Critical couplings of the tail 1/r⁶ with interior r, from Birman–Schwinger traces

In the continuum in three dimensions, H = −∇² − g v(r) (ħ = 1, mass ½), with v(r) = r for r < 1 and v(r) = 1/r⁶ beyond. Bound states with ℓ = 3 appear at couplings g₁ < g₂ < …. Bound the first two from the sums Tₙ = Σⱼ gⱼ⁻ⁿ, then repeat for ℓ = 4 and for ℓ = 5.

Bounds are rounded outwards (lower ones down, upper ones up). Percentages come from the printed numbers.

At zero energy and r < 1 the radial function is r³f, with f″ + 8f′/r = −g v f and f(0) = 1, and for r > 1 the decaying radial function is h/r⁴, with h″ − 6h′/r = −g v h and h(∞) = 1. They match when the Jost function D(g) = f h + (f′h − f h′)/7, at r = 1, vanishes. In f = Σ(−g)ⁿfₙ and h = Σ(−g)ⁿhₙ, each order multiplies by v and then turns r^p into r^(p+2)/((p + 2)(p + 9)) inside, and r^(−p) into r^(2−p)/((p − 2)(p + 5)) outside. With D = Σ(−g)ⁿdₙ:

f₁ = r³/30 and h₁ = 1/(44r⁴), so at r = 1, f₁ = 1/30, f₁′ = 1/10, h₁′ = −1/11
d₁ = 1/21 + 1/28 = 1/12 ≈ 0.08333333
f₂ = r⁶/2340 and h₂ = 1/(5280r⁸), so at r = 1, f₂ = 1/2340, f₂′ = 1/390, h₂′ = −1/660
d₂ = 1/1260 + 1/660 + 1/2464 = 43/15840 ≈ 0.002714646
f₃ = r⁹/336960 and h₃ = 1/(1203840r¹²), so at r = 1, f₃ = 1/336960, f₃′ = 1/37440, h₃′ = −1/100320
d₃ = 1/147420 + 17/720720 + 1/61600 + 1/443520 = 1811/37065600 ≈ 0.00004885932
d₄ = 19109/33803827200, d₅ ≈ 4.586459×10⁻⁹, d₆ ≈ 2.763056×10⁻¹¹

Decimals are shown rounded, and later steps use unrounded values. D is the determinant Π(1 − g/gⱼ) of a positive kernel, so T₁ = d₁, T₂ = d₁T₁ − 2d₂, and so on by Newton's identities:

T₂ = 1/144 − 43/7920 = 1/660 ≈ 0.001515152
T₃ = 1/7920 − 43/190080 + 1811/12355200 = 1/21450 ≈ 0.00004662005
T₄ = 1/257400 − 43/10454400 + 1811/444787200 − 19109/8450956800 = 227/143457600 ≈ 1.582349×10⁻⁶
T₅ ≈ 5.515946×10⁻⁸, T₆ ≈ 1.938847×10⁻⁹

Positivity means Tₙ^(−1/n) < g₁ < Tₙ₋₁/Tₙ. By Bonferroni's inequalities, the first zero of D cut off at order n is a lower bound for odd n and an upper one for even n. A validated node count gives 28.3296 < g₁ < 28.3297, and brackets give each printed bound's relative error, from the middle of that interval.

n | Tₙ^(−1/n) | Tₙ₋₁/Tₙ | zero at order n
1 | 12.0 (58%) | none | 12.0 (58%)
2 | 25.6 (9.6%) | 55.0 (94%) | none
3 | 27.78 (1.9%) | 32.5 (15%) | 20.8 (27%)
4 | 28.19 (0.49%) | 29.5 (4.1%) | none
5 | 28.292 (0.13%) | 28.69 (1.3%) | 27.1 (4.3%)
6 | 28.318 (0.041%) | 28.45 (0.42%) | 28.57 (0.85%)

Four traces also define a 2×2 Ritz problem, (T₁ − gT₂)(T₃ − gT₄) = (T₂ − gT₃)², or g² − (376805/1379)g + 9781200/1379 = 0. Its roots G₁ ≈ 29.046 and G₂ ≈ 244.20 give g₁ ≤ 29.05, 1.6 times closer than T₃/T₄, and g₂ ≤ 245. Taking G₂⁻⁴ ≈ 2.81×10⁻¹⁰ out of T₄ raises that trace's bound from 28.1951 to g₁ ≥ 28.1964, which removes 0.97% of its error. Taking G₁⁻³ ≈ 0.000040808 out of T₃ gives g₂ ≥ 55.6, which is 29% below the node count's g₂ ≈ 78.649.

For ℓ = 4, the divisors are (p + 2)(p + 11) and (p − 2)(p + 7), and D = f h + (f′h − f h′)/9:
f₁ = r³/36 and h₁ = 1/(52r⁴), so at r = 1, f₁ = 1/36, f₁′ = 1/12, h₁′ = −1/13
d₁ = 1/27 + 1/36 = 7/108 ≈ 0.06481481
f₂ = r⁶/3240 and h₂ = 1/(7072r⁸), so at r = 1, f₂ = 1/3240, f₂′ = 1/540, h₂′ = −1/884
d₂ = 1/1944 + 1/1053 + 1/3744 = 175/101088 ≈ 0.001731165
f₃ = r⁹/524880 and h₃ = 1/(1782144r¹²), so at r = 1, f₃ = 1/524880, f₃′ = 1/58320, h₃′ = −1/148512
d₃ = 1/262440 + 19/1516320 + 5/572832 + 1/763776 = 1883/71383680 ≈ 0.00002637858
d₄ ≈ 2.641942×10⁻⁷
T₂ = 49/11664 − 175/50544 = 7/9477 ≈ 0.0007386304
T₃ = 49/1023516 − 1225/10917504 + 1883/23794560 = 322/21749715 ≈ 0.00001480479
T₄ ≈ 9.595698×10⁻⁷ − 1.278691×10⁻⁶ + 1.709723×10⁻⁶ − 1.056777×10⁻⁶ ≈ 3.338248×10⁻⁷
Then g² − 390.6908g + 15114.11 = 0, so 41.60 ≤ g₁ ≤ 43.6 and, from T₃, 71 ≤ g₂ ≤ 348.

For ℓ = 5, the divisors are (p + 2)(p + 13) and (p − 2)(p + 9), and D = f h + (f′h − f h′)/11:
f₁ = r³/42 and h₁ = 1/(60r⁴), so at r = 1, f₁ = 1/42, f₁′ = 1/14, h₁′ = −1/15
d₁ = 1/33 + 1/44 = 7/132 ≈ 0.05303030
f₂ = r⁶/4284 and h₂ = 1/(9120r⁸), so at r = 1, f₂ = 1/4284, f₂′ = 1/714, h₂′ = −1/1140
d₂ = 1/2772 + 1/1540 + 1/5280 = 19/15840 ≈ 0.001199495
f₃ = r⁹/771120 and h₃ = 1/(2517120r¹²), so at r = 1, f₃ = 1/771120, f₃′ = 1/85680, h₃′ = −1/209760
d₃ = 1/424116 + 1/134640 + 1/191520 + 1/1203840 = 2917/184187520 ≈ 0.00001583712
d₄ = 8359/59806771200
T₂ = 49/17424 − 19/7920 = 1/2420 ≈ 0.0004132231
T₃ = 7/319440 − 133/2090880 + 2917/61395840 = 5/859826 ≈ 5.815130×10⁻⁶
T₄ = 35/113497032 − 19/38332800 + 20419/24312752640 − 8359/14951692800 ≈ 9.349922×10⁻⁸
Then g² − (19391305/36579)g + 28551.05 = 0, so 57.19 ≤ g₁ ≤ 60.9 and, from T₃, 89 ≤ g₂ ≤ 470.

In these two cases node counts give g₁ ≈ 41.943 and 57.884, and g₂ ≈ 102.43 and 128.79, so g₂/g₁ goes from 2.78 to 2.44 and 2.22. Bargmann's 1/T₁ now falls short of g₁ by 63% and 67%, and T₂^(−1/2) by 12% and 15%. These intervals don't order the second ℓ = 3 level and the first ℓ = 5 level, which the node count puts at g ≈ 78.649 and 57.884.